How a potential on C1 polarizes the rest of thiophenolate

Thiophenolate, C₆H₅S⁻, is the planar ring C(S)–CH–CH–CH–CH–CH, numbered 1 to 6 in that order, with S7 on C1. The ring atoms lie on a circle in the yz plane, with z pointing from its centre to C1 and numbers increasing from +z towards +y, and outside bonds are radial. Its bonds, and their symmetric copies, are C1–C2 = 1.43, C2–C3 = 1.39, C3–C4 = 1.40, C1–S7 = 1.74 and C–H = 1.09 Å. Ĥ is the Coulomb Hamiltonian of 8 π electrons (50 more are frozen) in 7 orbitals: π₁² π₂² π₃² π₄² of Hartree–Fock (RHF) in cc-pVDZ, and the 3 virtual π combinations closest to the STO-3G space. Its rounded integrals define a finite-basis problem, not the continuum one. Energies are in Eh, with totals counted from E(RHF) = −627.683 Eh. The Fock levels are π₁ −0.343, π₂ −0.203 (28% on C1), π₃ −0.184 (26% each on C3 and C5), π₄ −0.071 (63% on S7), π₅ 0.402 (26% each on C2 and C6), π₆ 0.406 (36% on C1) and π₇ 0.623 (20% on C1). Percentages are uncertified weights of orbitals on atoms and, below, of vectors in excitations i → a of the RHF determinant (only the largest are listed).

ψ is the lowest of 260 ¹A₁ states (in C₂v), with energy E₀. Let O_b be the number of π electrons on atom b, in Löwdin-orthogonalized projections of the valence STO-3G functions. Adding −εO_a to Ĥ, where a is C1, changes ⟨O_b⟩ by εR_b to first order. Bound R_b, first when b is C4. Bounds are rounded outwards. Widths are taken from the printed bounds; other table entries, intermediate steps and diagnostics use unrounded values.

As an exception, the self-response's ratio to the uncoupled one comes from the printed numbers. Its range is rounded outwards.

R_b = 2⟨f|K⁻¹|g⟩, where K = Ĥ − E₀, and f and g are the parts of O_aψ and O_bψ orthogonal to ψ. An untimed diagonalization, then verified, supplies ψ and the gap in K ⪰ Δ for each symmetry in which f has a part:
symmetry | states | lowest state | Δ | f consists of | ‖f‖ | ‖g‖ | ⟨f, g⟩
¹A₁ | 259 | 84% π₄ → π₆ | 0.283 | 39% π₂ → π₆ and 22% π₂ → π₇ | 0.6253 | 0.6085 | −0.0277

For any x and y, with residuals r = f − Kx and s = g − Ky, J = ⟨f, y⟩ + ⟨x, s⟩ is off by ⟨r|K⁻¹|s⟩. As ‖2K⁻¹ − 1/Δ‖ ≤ 1/Δ, R_b lies in 2J + (⟨r, s⟩ ± ‖r‖‖s‖)/Δ (Barnsley–Robinson). With x = y = 0 this is (−0.02771 ± 0.6253×0.6085)/0.283 ≈ [−1.45, 1.25]. Taking x = f/ω, with f's mean excitation energy ω = 0.518, and y likewise, gives −0.2180 + (−0.009937 ± 0.1470×0.1528)/0.283 ≈ [−0.34, −0.17]. Later rows make J stationary in larger spaces: the span of O_cψ over all atoms c, or excitations of the determinant. Widths are relative to the uncertified R_b = −0.265.
x and y | dimension | ms | 2J | centre shift | ± | R_b | relative width | R_a
x = y = 0 | 0 | 0.8 | 0 | −0.098 | 1.344 | [−1.45, 1.25] | 1020% | [0.00, 2.77]
x ∝ f, y ∝ g | 1 | 1 | −0.218 | −0.035 | 0.079 | [−0.34, −0.17] | 64% | [1.50, 1.67]
span of all O_cψ | 4 | 1 | −0.22 | −0.044 | 0.071 | [−0.34, −0.19] | 57% | [1.51, 1.67]
singles | 7 | 1 | −0.215 | −0.069 | 0.481 | [−0.77, 0.20] | 366% | [1.31, 2.32]
up to doubles | 50 | 2 | −0.244 | −0.038 | 0.336 | [−0.62, 0.06] | 257% | [1.42, 2.14]
up to triples | 133 | 2 | −0.262 | −0.0091 | 0.0265 | [−0.298, −0.244] | 20% | [1.574, 1.636]
up to quadruples | 221 | 3 | −0.2655 | 0.0001 | 0.0074 | [−0.273, −0.258] | 5.7% | [1.582, 1.599]
up to quintuples | 252 | 3 | −0.26543 | −0.000118 | 0.000192 | [−0.26575, −0.26535] | 0.15% | [1.58445, 1.58500]

The 4 vectors made from the correlated ψ give an interval 4.5 times narrower than the 50 excitations of the determinant.

For all atoms, beside the uncertified sum over uncoupled RHF orbitals:
b | bonds from C1 | ⟨f, g⟩ | uncoupled | x ∝ f, y ∝ g | span of all O_cψ | up to quintuples | first of all the trial spaces to fix the sign
C1 | 0 | 0.3910 | 1.405 | [1.50, 1.67] | [1.51, 1.67] | [1.58445, 1.58500] | x ∝ f, y ∝ g
C2, C6 | 1 | −0.1479 | −0.468 | [−0.66, −0.53] | [−0.66, −0.53] | [−0.59465, −0.59442] | x ∝ f, y ∝ g
S7 | 1 | −0.0825 | −0.228 | [−0.39, −0.26] | [−0.359, −0.265] | [−0.31000, −0.30923] | x ∝ f, y ∝ g
C3, C5 | 2 | 0.0076 | 0.011 | [0.02, 0.15] | [0.03, 0.15] | [0.08969, 0.08983] | x ∝ f, y ∝ g
C4 | 3 | −0.0277 | −0.264 | [−0.34, −0.17] | [−0.34, −0.19] | [−0.26575, −0.26535] | x ∝ f, y ∝ g

The signs provably alternate with the number of bonds. By the best bounds on R_a, the self-response is 1.12 to 1.13 times the uncoupled one.